Spin conditions in density-matrix bounds: formaldonitrone (H₂CNHO) with N–O at 1.5 Å, (6e, 6o)

The model geometry is planar Cs, with these bond lengths in Å: C–N 1.30; N–O 1.24; C–H1 1.08; C–H2 1.08; N–H3 1.03. Angles: O–N–C 129°, H1–C–N 118°, H2–C–N 118°, H3–N–C 115°. Dihedral: H1–C–N–O 0°. From there N–O is set to 1.5 Å, the pieces moving rigidly. H is the Coulomb Hamiltonian of 6 electrons in the 6 natural orbitals of a CASSCF/cc-pVDZ solution, averaged equally over ³A′ and ¹A′, with 9 inner orbitals (8 a′, 1 a″) kept full. This finite model is defined by its integrals in double precision, and its lower bounds say nothing about the continuum.

Orbitals (Cs labels; main atomic weights):
1 (a′): σ(C–N); N 2p 39%, C 2p 32%
2 (a′): σ(N–O); O 2p 52%, N 2p 38%
3 (a″): nonbonding π; O 2p 67%, C 2p 32%
4 (a″): π*(C–N, N–O); C 2p 46%, N 2p 27%
5 (a′): σ*(N–O); O 2p 45%, N 2p 33%
6 (a′): σ*(C–N); C 2p 33%, N 2p 28%, C 2s 21%

The determinant Φ with occupations |221100⟩ and unpaired spins up lies at −168.7310 hartree. E is H's lowest triplet eigenvalue, in millihartree (mEh) from there, and −E will be called the correlation energy. How much does each way of imposing the spin tighten the lower bound, and can the bounds order the triplet and the singlet of this H?

Energy bounds are rounded outwards (lower ones down, upper ones up). The gaps and percentages that follow come from the printed numbers.

⟨H⟩ is linear in the one- and two-electron density matrices (the moments), so its minimum under conditions that every state obeys is a lower bound, here certified in interval arithmetic. The minimizing moments are called the optimum. With annihilators a, occupations n = a†a and their total N, ⟨B†B⟩ ≥ 0 for any linear combination B of monomials aa (D), a†a† (Q) or a†a (G). For aaa (T1) or a†aa (T2), the three-electron terms cancel in ⟨B†B + BB†⟩ ≥ 0. T2′ is ⟨B†B + CC†⟩ ≥ 0, where C is of type a†aa and B adds single annihilators to it.

Full CI (93 ³A′ functions) gives a state Ψ with the leading weights |221100⟩ 0.959, |201120⟩ 0.026, |211110⟩ 0.0052, |021102⟩ 0.0038, |212010⟩ 0.0015, |111111⟩ 0.0012 and occupations 1.989, 1.937, 1.001, 0.999, 0.063, 0.011. Ψ proves E ≤ −59.537 and is numerically exact, so a lower bound's gap to that is its own slack. The lowest singlet (¹A′, led by |222000⟩ 0.875, |220200⟩ 0.073) is at most −131.647, the lowest quintet (⁵A′, led by |211110⟩ 0.993, |011112⟩ 0.0040) is at most 329.4 and the lowest septet (⁷A′, led by |111111⟩ 1.00) is at most 1414.5.

With only ⟨X(N − 6)⟩ = 0, for X = 1 or a†a, every spin is admitted, so the singlet caps the bound at −131.647. ⟨X(S_z − 1)⟩ = 0 admits every S ≥ 1. ⟨S²⟩ = 2 on spin-averaged moments admits mixtures, such as 2/3 singlet and 1/3 quintet (2/3×0 + 1/3×6 = 2). Those trial states give 2/3×(−131.647) + 1/3×329.4 ≈ 22.0, which is above E, so this mixture does no harm. One can also fix ⟨S²⟩ together with any S_z of the triplet. In the top component, S_z = 1, which is Ψ's and has 4 ↑ and 2 ↓ electrons, ⟨S₋S₊⟩ = 2 − 1×2 = 0, so ⟨XS₊⟩ = 0 as well.

Lower bounds on E, with gaps over the correlation energy:
imposed | moments | DQG | DQG+T1 | DQG+T1+T2′ | seconds | ⟨S²⟩ at DQG
no spin | 204 | −141.9 (138%) | −135.9 (128%) | −132.7 (123%) | 0.09/0.2/0.8 | 0.01
S², averaged | 204 | −72.10 (21%) | −60.627 (1.8%) | −59.836 (0.50%) | 0.09/0.2/0.8 | 2.00
S_z = 1 alone | 500 | −60.812 (2.1%) | −59.707 (0.29%) | −59.546 (0.015%) | 0.4/0.5/3.8 | 2.00
S², S_z = 0 | 500 | −71.67 (20%) | −60.378 (1.4%) | −59.680 (0.24%) | 0.3/0.6/3.5 | 2.00
S², S_z = 1, S₊ | 500 | −60.777 (2.1%) | −59.704 (0.28%) | −59.546 (0.015%) | 0.4/0.6/3.2 | 2.00

The top component closes 90% of the averaged DQG gap. In a true triplet, the projection theorem gives that component's n↑, n↓ = n/2 ± 1/2 ⟨s·S⟩ for an orbital with occupation n and spin s. At the DQG optima (uncertified):
orbital | n↑, n↓ in Ψ | top component | averaged n | averaged ⟨s·S⟩ | implied n↑, n↓
1 | 0.994, 0.994 | 0.994, 0.994 | 1.984 | 0.006 | 0.995, 0.989
2 | 0.969, 0.968 | 0.969, 0.968 | 1.911 | 0.037 | 0.974, 0.937
3 | 0.999, 0.002 | 0.998, 0.003 | 1.079 | 0.952 | 1.016, 0.064
4 | 0.998, 0.001 | 0.998, 0.001 | 0.920 | 0.956 | 0.938, −0.018
5 | 0.034, 0.029 | 0.035, 0.029 | 0.092 | 0.042 | 0.067, 0.025
6 | 0.006, 0.005 | 0.006, 0.006 | 0.015 | 0.008 | 0.012, 0.004
No triplet has n₃↑ = 1.016 or n₄↓ = −0.018.

Even in the top component, the DQG optimum violates T1, for example on orbitals 1 [σ(C–N)], 2 [σ(N–O)], 5 [σ*(N–O)] and 6 [σ*(C–N)]. Take B₁ = a₅↓a₅↑a₂↓ and B₂ = a₆↓a₅↓a₁↑ (braces are anticommutators).
rounded mean of | Ψ | DQG
{B₁†, B₁} = n₂↓n₅↑n₅↓ + (1−n₂↓)(1−n₅↑)(1−n₅↓) = 1 − n₂↓ − n₅↑ − n₅↓ + n₂↓n₅↑ + n₂↓n₅↓ + n₅↑n₅↓ | 0.0005 | 0.0005
{B₂†, B₂} = n₁↑n₅↓n₆↓ + (1−n₁↑)(1−n₅↓)(1−n₆↓) | 0.0005 | −0.0001
{B₁†, B₂} = −[n₅↓ + (1−n₅↓)]a†₂↓a†₅↑a₆↓a₁↑ = −a†₂↓a†₅↑a₆↓a₁↑ | 0.0003 | 0.0007
The last column's −0.0001 for B₂ is already impossible, and the cross term makes it worse. For B = B₁ − B₂, ⟨B†B + BB†⟩ = 0.0005 − 0.0001 − 2×0.0007 = −0.0010, against 0.0004 in Ψ. Alone, this 2×2 block gives E ≥ −60.759, closing 1.5% of the gap.

There too, the DQG optimum violates T2, for example on orbitals 1 [σ(C–N)], 5 [σ*(N–O)] and 6 [σ*(C–N)]. Take B₁ = a†₁↑a₆↑a₅↑ and B₂ = a†₅↓a₆↑a₁↓.
rounded mean of | Ψ | DQG
{B₁†, B₁} = (1−n₁↑)n₅↑n₆↑ + n₁↑(1−n₅↑)(1−n₆↑) = n₁↑ − n₁↑n₅↑ − n₁↑n₆↑ + n₅↑n₆↑ | 0.9614 | 0.9625
{B₂†, B₂} = n₁↓(1−n₅↓)n₆↑ + (1−n₁↓)n₅↓(1−n₆↑) | 0.0010 | 0.0002
{B₁†, B₂} = [n₆↑ + (1−n₆↑)]a†₅↑a†₅↓a₁↓a₁↑ = a†₅↑a†₅↓a₁↓a₁↑ | −0.0137 | −0.0247
In the last column the cross term's size exceeds the Cauchy–Schwarz limit √(0.9625×0.0002) = 0.0139. For B = B₁ + 26B₂, ⟨B†B + BB†⟩ = 0.9625 + 676×0.0002 − 52×0.0247 = −0.1867, against 0.9250 in Ψ. Alone, this 2×2 block gives E ≥ −60.773, closing 0.3% of the gap.

With averaged moments, the DQG optimum violates T1, for example on orbitals 2 [σ(N–O)], 4 [π*(C–N, N–O)] and 5 [σ*(N–O)]. For B = a₅↑a₄↓a₂↑, {B†, B} = n₂↑n₄↓n₅↑ + (1−n₂↑)(1−n₄↓)(1−n₅↑) = 1 − n₂↑ − n₄↓ − n₅↑ + n₂↑n₄↓ + n₂↑n₅↑ + n₄↓n₅↑ has the mean 0.001 in the averaged Ψ, but −0.012 in that optimum.

The singlet is bounded with averaged moments and ⟨S²⟩ = 0. With the top component's bounds and the two trial energies, that encloses its height above the triplet.
conditions | singlet ≥ | at least | at most
DQG | −141.78 | −141.78 − (−59.537) = −82.243 | −131.647 − (−60.777) = −70.870
DQG+T1 | −135.69 | −135.69 − (−59.537) = −76.153 | −131.647 − (−59.704) = −71.943
DQG+T1+T2′ | −132.595 | −132.595 − (−59.537) = −73.058 | −131.647 − (−59.546) = −72.101
DQG proves that the singlet is the lower of the two in these orbitals, and the last rung pins the splitting to a width of 0.957, or 1.3% of the trial energies' difference.